Fermions at fillings 2/7, 1/2 and 3/4 of the lowest Landau level, with V₁ = 1, V₅ = 0.2 and V₇ = 0.3

Spin-polarized fermions on the infinite plane are confined to the lowest Landau level, with ν particles per flux quantum. A pair with relative angular momentum m costs Vₘ, with V₁ = 1, V₅ = 0.2 and V₇ = 0.3, and all others zero. We bound e, the least energy per particle, in this projected model.

Bounds are rounded outwards: lower ones down, and upper ones (the trial states' energies) up. Gaps and percentages come from the printed numbers.

The guiding centres Rⱼ have a structure factor s = ⟨|Σⱼ exp(ik·Rⱼ)|²⟩/N ≥ 0, averaged over angles and without the mean density's peak. Write x = k² and [f] = ∫s f exp(−x/2) dx. A particle has on average aₘ = 2ν − 2(−1)ᵐ + [Lₘ] ≥ 0 partners of relative angular momentum m, with Laguerre's Lₘ(x). The statistics make aₘ = 0 for even m. Pairs of holes can't be negative in number either, so aₘ ≥ 8 − 4/ν for odd m. With U = L₁ + 0.2L₅ + 0.3L₇ = 3/2 − (41/10)x + (83/20)x² − (25/12)x³ + (23/48)x⁴ − (13/240)x⁵ + (7/2400)x⁶ − (1/16800)x⁷, e = ½ΣVₘaₘ = 1.5ν + 1.5 + [U]/2. Since s ≥ 0, any W ≤ U has [W] ≤ [U]. A certificate is a W whose moment the constraints bound from below. Interval arithmetic proves each inequality for all x > 0.

Those are the pair constraints. For three-fermion operators O, ⟨O†O + OO†⟩ ≥ 0 gives matrix conditions on the same unknowns. T2 is for a pair with odd m and a hole with angular momentum j about it, up to some m + j. Its diagonal is aₘ/4 + [ψ] ≥ 1, where ψ = 2(i!/(i + l)!) xˡ Lᵢ⁽ˡ⁾(x)² exp(−x/2), i = min(m, j) and l = |m − j|. T1 is for three particles, up to some total angular momentum, and starts with 3a₁ + a₃ ≥ 16 − 16/(3ν).

ν = 2/7. No short certificate was found that gains much.

ν = 1/2. Use T2 for m = 1 and j = 4, with ψ = (1/12)x³(4 − x)² exp(−x/2). The optimum with pair constraints alone violates it, with a₁/4 + [ψ] = 0.460.
W = −1.36L₀ + 0.5525L₁ − 0.65L₂ + 0.14L₃ − 0.11L₄ − 0.1L₆ + 0.3L₇ + 0.53ψ = −1.2275 − 0.7325x + 3.91x²/2 − 8.2x³/6 + 8.89x⁴/24 − 5.7x⁵/120 + 2x⁶/720 − 0.3x⁷/5040 + 0.53ψ ≤ U

x | 0.5 | 1 | 2.4 | 5 | 7 | 10 | 18.9
U | 0.255 | −0.105 | −1.121 | −4.536 | −4.211 | −11.40 | −483
W | −1.201 | −0.805 | −1.136 | −4.570 | −6.389 | −32.30 | −492

So [W] = −941/240 + 0.3a₇ + 0.53(a₁/4 + [ψ] − 1) + 0.14(3a₁ + a₃ − 16/3), and e ≥ 2.25 − 941/480 = 139/480.

ν = 3/4. Take W = U.

So [W] = −1.25 + (a₁ − 8/3) + 0.2(a₅ − 8/3) + 0.3(a₇ − 8/3), and e ≥ 2.625 − 0.625 = 2.

Upper bounds come from Hartree–Fock states. Uniform occupation gives 2νΣVₘ, and each density wave adds its direct energy less its exchange. Laughlin's 1/p state has aₘ = 0 for m < p, so its energy is at most the largest that the constraints then allow. Each crystal starts as named and is iterated towards self-consistency, which changes its pattern where marked. Four crystals that converged poorly, and two with nearly the same aₘ as others, are left out.

State | ν = 2/7 | ν = 1/2 | ν = 3/4
uniform occupation | 0.858 | 1.500 | 2.250
stripes | 0.420 (period 3.3) | 1.087 (period 3.3) | 2.114 (period 3.4)
triangular Wigner crystal | 0.509 | 1.011 | 2.146 (of holes)
triangular crystal of 2-particle bubbles | 0.741 | 1.271 (partly rearranged) | 2.214 (of holes)
Laughlin fluid | 0.834 (1/3 with quasiholes) | – | –
domains of Laughlin's 1/3 and 2/3 | – | 1.525 | –

Optimized lower bounds follow, first from the pair constraints up to a given m, and last with one group of them left out.

Constraints | ν = 2/7 | ν = 1/2 | ν = 3/4 | Time
m ≤ 7 | 0 | 0.191 | 2.000 | 0.03 s
m ≤ 11 | 0 | 0.195 | 2.000 | 0.04 s
m ≤ 15 | 0 | 0.195 | 2.000 | 0.06 s
m ≤ 19 | 0 | 0.205 | 2.000 | 0.07 s
pairs and T1 to 15 | 0 | 0.532 | 2.000 | 0.1 s
pairs and T2 to 4 | 0 | 0.205 | 2.000 | 0.08 s
pairs and T2 to 10 | 0 | 0.623 | 2.000 | 0.3 s
pairs and T1 to 15 and T2 to 16 | 0 | 0.680 | 2.000 | 1.7 s
m ≤ 19 without aₘ ≥ 0 | −1.074 | 0.148 | 1.999 | –
m ≤ 19 without hole pairs | – | – | 1.574 | –

With gaps relative to the best trial energy:
At ν = 2/7, 0 ≤ e ≤ 0.420 (100%); these constraints give only the trivial lower bound.
At ν = 1/2, 0.680 ≤ e ≤ 1.011 (33%); T1 and T2 close 59% of the gap that pairs leave.
At ν = 3/4, 2.000 ≤ e ≤ 2.114 (5.4%); T1 and T2 add nothing visible to the pair constraints.

The first amplitudes at the relaxations' optima are uncertified, and 0 means under 0.0005. They're left out for ν = 2/7.

m | 1 | 3 | 5 | 7
ν = 1/2: aₘ with pair constraints | 0.24 | 4.67 | 0.84 | 0
with T1 and T2 | 0.76 | 3.30 | 1.71 | 0.88
in the best trial state | 1.17 | 2.58 | 1.99 | 1.50
ν = 3/4: aₘ with pair constraints | 2.67 | 3.49 | 2.67 | 2.67
in the best trial state | 2.76 | 3.10 | 3.00 | 2.89